Density-matrix bounds for H₂SiCHCHCH₂ as the C1–C2 bond stretches, (8e, 8o)

The model geometry is planar Cs, with these bond lengths in Å: C1–C2 1.34; C2–C3 1.43; Si–C3 1.77; C1–H1 1.08; C1–H2 1.08; C2–H3 1.08; C3–H4 1.08; Si–H5 1.46; Si–H6 1.46. Angles: C3–C2–C1 124°, Si–C3–C2 125°, H3–C2–C1 119°, H1–C1–C2 122°, H2–C1–C2 121°, H4–C3–C2 115°, H5–Si–C3 123°, H6–Si–C3 125°. Dihedrals: Si–C3–C2–C1 180°, C3–C2–C1–H1 180°, H5–Si–C3–C2 180°. From there C1–C2 is set to r = 1.1, 1.34, 1.6, 1.9, 2.3, 2.7 and 3.3 Å, the pieces moving rigidly. At each point H is the Coulomb Hamiltonian of 8 electrons in the 8 natural orbitals of a ¹A′ CASSCF/6-31G solution, with 15 inner orbitals (14 a′, 1 a″) kept full. This finite model is defined by its integrals in double precision, and its lower bounds say nothing about the continuum.

Orbitals at 1.34 Å (Cs labels; main atomic weights):
1 (a′): σ(C1–C2); C2 2p 30%, C1 2s 27%, C1 2p 22%
2 (a′): σ(C1–H2); C1 2p 51%, H2 1s 34%
3 (a″): π(C–C); C2 2p 46%, C1 2p 32%
4 (a″): π(Si–C3); Si 3p 45%, C3 2p 33%
5 (a″): π*(Si–C3); Si 3p 48%, C3 2p 30%
6 (a″): π*(C–C); C2 2p 47%, C1 2p 31%
7 (a′): σ*(C1–H2); H2 1s 42%, C1 2s 31%
8 (a′): σ*(C1–C2); C1 2p 41%, C2 2p 20%, C2 2s 20%

E(r) is H's lowest singlet eigenvalue, in millihartree (mEh) from −405.838 hartree. The correlation energy will mean its depth below the restricted Hartree–Fock solution of H that is reached from Φ, the closed-shell determinant of these orbitals with most weight in that state. How do the lower bounds hold up along this path, and do MP2 or coupled cluster fall below them?

Energy bounds are rounded outwards (lower ones down, upper ones up), and MP2, CCSD and CCSD(T) energies towards E. The bounds' gaps, and the percentages that follow, come from the printed numbers.

⟨H⟩ is linear in the one- and two-electron density matrices (the moments), so its minimum under conditions that every state obeys is a lower bound, here certified in interval arithmetic. The minimizing moments are called the optimum. With annihilators a, occupations n = a†a and their total N, ⟨B†B⟩ ≥ 0 for any linear combination B of monomials aa (D), a†a† (Q) or a†a (G). For aaa (T1) or a†aa (T2), the three-electron terms cancel in ⟨B†B + BB†⟩ ≥ 0. The moments are spin-invariant, and obey the sum rules ⟨X(N − 8)⟩ = ⟨XS_z⟩ = 0 for X = 1 or a†a.

Full CI gives the trial state Ψ (¹A′), which is numerically exact, so the gaps below are the lower bounds' own slack.
r | natural occupations | weight of Φ | correlation energy | E ≤
1.1 Å | 1.99 1.98 1.96 1.85 0.15 0.04 0.02 0.01 | 0.89 | 90.6 | 15.382
1.34 Å | 1.98 1.98 1.93 1.83 0.17 0.07 0.02 0.02 | 0.87 | 108 | −108.719
1.6 Å | 1.98 1.96 1.90 1.74 0.26 0.10 0.04 0.02 | 0.80 | 134 | −77.405
1.9 Å | 1.98 1.93 1.89 1.55 0.45 0.11 0.08 0.02 | 0.69 | 173 | −5.535
2.3 Å | 1.98 1.87 1.79 1.28 0.72 0.21 0.13 0.02 | 0.52 | 233 | 67.264
2.7 Å | 1.98 1.87 1.55 1.12 0.88 0.45 0.13 0.02 | 0.37 | 262 | 103.764
3.3 Å | 1.98 1.86 1.23 1.03 0.97 0.77 0.14 0.02 | 0.23 | 275 | 119.429

Lower bounds, with each gap as a share of the correlation energy:
r | DQ | DQG | DQG+T1 | DQG+T1+T2
1.1 Å | −367 (422%) | 8.10 (8.0%) | 13.679 (1.9%) | 15.255 (0.14%)
1.34 Å | −821 (660%) | −119.33 (9.8%) | −111.14 (2.2%) | −108.984 (0.25%)
1.6 Å | −1178 (821%) | −92.01 (11%) | −81.03 (2.7%) | −77.977 (0.43%)
1.9 Å | −1438 (828%) | −23.74 (11%) | −10.52 (2.9%) | −6.563 (0.59%)
2.3 Å | −1644 (734%) | 48.56 (8.0%) | 61.93 (2.3%) | 66.019 (0.53%)
2.7 Å | −1790 (723%) | 88.15 (6.0%) | 99.75 (1.5%) | 102.907 (0.33%)
3.3 Å | −1968 (759%) | 109.65 (3.6%) | 117.25 (0.79%) | 119.125 (0.11%)
mean seconds | 0.2 | 0.3 | 0.6 | 4.1

Next is the DQG optimum, uncertified. An eigenvalue is the least value of a condition's mean square over B with coefficients of norm 1 (– if above −10⁻⁵).
r | DQG gap | largest difference from Ψ's occupations | T1 eigenvalue | T2 eigenvalue | gap closed by T1
1.1 Å | 7.282 | 0.0062 | −0.0058 | −0.010 | 77%
1.34 Å | 10.611 | 0.018 | −0.0077 | −0.013 | 77%
1.6 Å | 14.605 | 0.027 | −0.012 | −0.016 | 75%
1.9 Å | 18.205 | 0.011 | −0.017 | −0.024 | 73%
2.3 Å | 18.704 | 0.064 | −0.032 | −0.048 | 71%
2.7 Å | 15.614 | 0.061 | −0.044 | −0.068 | 74%
3.3 Å | 9.779 | 0.081 | −0.045 | −0.080 | 78%

At 1.34 Å, Ψ has the leading weights |22220000⟩ 0.867, |22202000⟩ 0.062, |22111100⟩ 0.023 (digits are occupations of that point's natural orbitals, in order). The DQG optimum violates T2, for example on orbitals 3 [π(C–C)], 4 [π(Si–C3)], 5 [π*(Si–C3)] and 6 [π*(C–C)]. Take B₁ = a†₆↓a₆↑a₃↑ and B₂ = a†₆↓a₅↑a₄↑ (braces are anticommutators).
rounded mean of | Ψ | DQG
{B₁†, B₁} = n₃↑n₆↑(1−n₆↓) + (1−n₃↑)(1−n₆↑)n₆↓ = n₆↓ + n₃↑n₆↑ − n₃↑n₆↓ − n₆↑n₆↓ | 0.0196 | 0.0192
{B₂†, B₂} = n₄↑n₅↑(1−n₆↓) + (1−n₄↑)(1−n₅↑)n₆↓ | 0.0072 | 0.0031
{B₁†, B₂} = [(1−n₆↓) + n₆↓]a†₃↑a†₆↑a₅↑a₄↑ = a†₃↑a†₆↑a₅↑a₄↑ | 0.0106 | 0.0108
In the last column the cross term's size exceeds the Cauchy–Schwarz limit √(0.0192×0.0031) = 0.0077. For B = B₁ − 2B₂, ⟨B†B + BB†⟩ = 0.0192 + 4×0.0031 − 4×0.0108 = −0.0116, against 0.0060 in Ψ. Alone, this 2×2 block gives E ≥ −119.22, closing 1.0% of the gap.

That optimum also violates T1, for example on orbitals 3 [π(C–C)], 4 [π(Si–C3)], 5 [π*(Si–C3)] and 6 [π*(C–C)]. Take B₁ = a₆↓a₅↑a₄↑ and B₂ = a₆↓a₆↑a₃↑.
rounded mean of | Ψ | DQG
{B₁†, B₁} = n₄↑n₅↑n₆↓ + (1−n₄↑)(1−n₅↑)(1−n₆↓) = 1 − n₄↑ − n₅↑ − n₆↓ + n₄↑n₅↑ + n₄↑n₆↓ + n₅↑n₆↓ | 0.0187 | 0.0219
{B₂†, B₂} = n₃↑n₆↑n₆↓ + (1−n₃↑)(1−n₆↑)(1−n₆↓) | 0.0072 | 0.0024
{B₁†, B₂} = [n₆↓ + (1−n₆↓)]a†₄↑a†₅↑a₆↑a₃↑ = a†₄↑a†₅↑a₆↑a₃↑ | 0.0106 | 0.0108
In the last column the cross term's size exceeds the Cauchy–Schwarz limit √(0.0219×0.0024) = 0.0072. For B = B₁ − 2B₂, ⟨B†B + BB†⟩ = 0.0219 + 4×0.0024 − 4×0.0108 = −0.0117, against 0.0051 in Ψ. Alone, this 2×2 block gives E ≥ −119.24, closing 0.8% of the gap.

At 2.3 Å, where the DQG gap is largest in mEh, Ψ has the leading weights |22220000⟩ 0.518, |22202000⟩ 0.264, |21211010⟩ 0.049. The DQG optimum violates T2, for example on orbitals 3 [σ(C1–C2)], 4 [π(C1–C2)], 5 [π*(C1–C2)] and 6 [σ*(C1–C2)]. Take B₁ = a†₄↓a₅↑a₃↑ and B₂ = a†₃↓a₆↑a₃↑.
rounded mean of | Ψ | DQG
{B₁†, B₁} = n₃↑(1−n₄↓)n₅↑ + (1−n₃↑)n₄↓(1−n₅↑) = n₄↓ − n₃↑n₄↓ + n₃↑n₅↑ − n₄↓n₅↑ | 0.339 | 0.325
{B₂†, B₂} = n₃↑(1−n₃↓)n₆↑ + (1−n₃↑)n₃↓(1−n₆↑) | 0.036 | 0.014
{B₁†, B₂} = −[n₃↑ + (1−n₃↑)]a†₃↓a†₅↑a₆↑a₄↓ = −a†₃↓a†₅↑a₆↑a₄↓ | 0.094 | 0.092
In the last column the cross term's size exceeds the Cauchy–Schwarz limit √(0.325×0.014) = 0.067. For B = B₁ − 3B₂, ⟨B†B + BB†⟩ = 0.325 + 9×0.014 − 6×0.092 = −0.101, against 0.099 in Ψ. Alone, this 2×2 block gives E ≥ 49.27, closing 3.8% of the gap.

That optimum also violates T1, for example on orbitals 3 [σ(C1–C2)], 4 [π(C1–C2)] and 6 [σ*(C1–C2)]. For B = a₆↑a₄↑a₃↑, {B†, B} = n₃↑n₄↑n₆↑ + (1−n₃↑)(1−n₄↑)(1−n₆↑) = 1 − n₃↑ − n₄↑ − n₆↑ + n₃↑n₄↑ + n₃↑n₆↑ + n₄↑n₆↑ has the mean 0.003 in Ψ, but −0.006 in that optimum. Alone, this inequality gives E ≥ 48.67, closing 0.6% of the gap.

At 3.3 Å, Ψ has the leading weights |22220000⟩ 0.235, |22202000⟩ 0.214, |22111100⟩ 0.196. The DQG optimum violates T2, for example on orbitals 3 [σ(C1–C2)], 4 [π(C1–C2)], 5 [π*(C1–C2)] and 6 [σ*(C1–C2)]. Take B₁ = a†₄↓a₅↑a₃↑ and B₂ = a†₃↓a₆↑a₃↑.
rounded mean of | Ψ | DQG
{B₁†, B₁} = n₃↑(1−n₄↓)n₅↑ + (1−n₃↑)n₄↓(1−n₅↑) = n₄↓ − n₃↑n₄↓ + n₃↑n₅↑ − n₄↓n₅↑ | 0.381 | 0.437
{B₂†, B₂} = n₃↑(1−n₃↓)n₆↑ + (1−n₃↑)n₃↓(1−n₆↑) | 0.152 | 0.037
{B₁†, B₂} = −[n₃↑ + (1−n₃↑)]a†₃↓a†₅↑a₆↑a₄↓ = −a†₃↓a†₅↑a₆↑a₄↓ | 0.228 | 0.183
In the last column the cross term's size exceeds the Cauchy–Schwarz limit √(0.437×0.037) = 0.127. For B = B₁ − 2B₂, ⟨B†B + BB†⟩ = 0.437 + 4×0.037 − 4×0.183 = −0.147, against 0.077 in Ψ. Alone, this 2×2 block, the better of two tried, gives E ≥ 110.08, closing 4.4% of the gap.

MP2, CCSD (iterated from the CISD amplitudes) and CCSD(T) are floating-point values for the same H, on the restricted Hartree–Fock solution that Φ relaxes to. A value below a lower bound is marked with the first rung that shows it. A – means that the method was not run, the reference being too poor, or did not converge. A ? means that the printed bounds do not decide. Unmarked values lie above E.
r | HOMO–LUMO gap (hartree) | MP2 | CCSD | CCSD(T)
1.1 Å | 0.39 | 45.3 | 15.80 | 15.490
1.34 Å | 0.36 | −74.2 | −108.12 | −108.586
1.6 Å | 0.31 | −35.7 | −76.83 | −77.422 ?
1.9 Å | 0.25 | 46.2 | −5.532 | −6.42 ?
2.3 Å | 0.19 | 150.0 | 63.2 < DQG+T1+T2 | 41.2 < DQG
2.7 Å | 0.20 | 323.8 | – | –
3.3 Å | 0.26 | 361.8 | – | –
CCSD is below this H's exact energy at 2.3 Å, by at least 66.019 − 63.2 = 2.819 mEh (1.2% of the correlation energy). CCSD(T) is below this H's exact energy at 2.3 Å, by at least 66.019 − 41.2 = 24.819 mEh (11% of the correlation energy).

One point's lower bound and another's upper bound enclose E(3.3 Å) − E(1.34 Å), which the trial energies put at 228.148.
conditions | at least | at most | width over that
DQG | 109.65 − (−108.719) = 218.369 | 119.429 − (−119.33) = 238.759 | 8.9%
DQG+T1 | 117.25 − (−108.719) = 225.969 | 119.429 − (−111.14) = 230.569 | 2.0%
DQG+T1+T2 | 119.125 − (−108.719) = 227.844 | 119.429 − (−108.984) = 228.413 | 0.25%
DQG proves that 1.34 Å is the lowest of these points in this orbital space, whereas DQ cannot rule out 1.1 Å, 1.6 Å, 1.9 Å, 2.3 Å, 2.7 Å or 3.3 Å.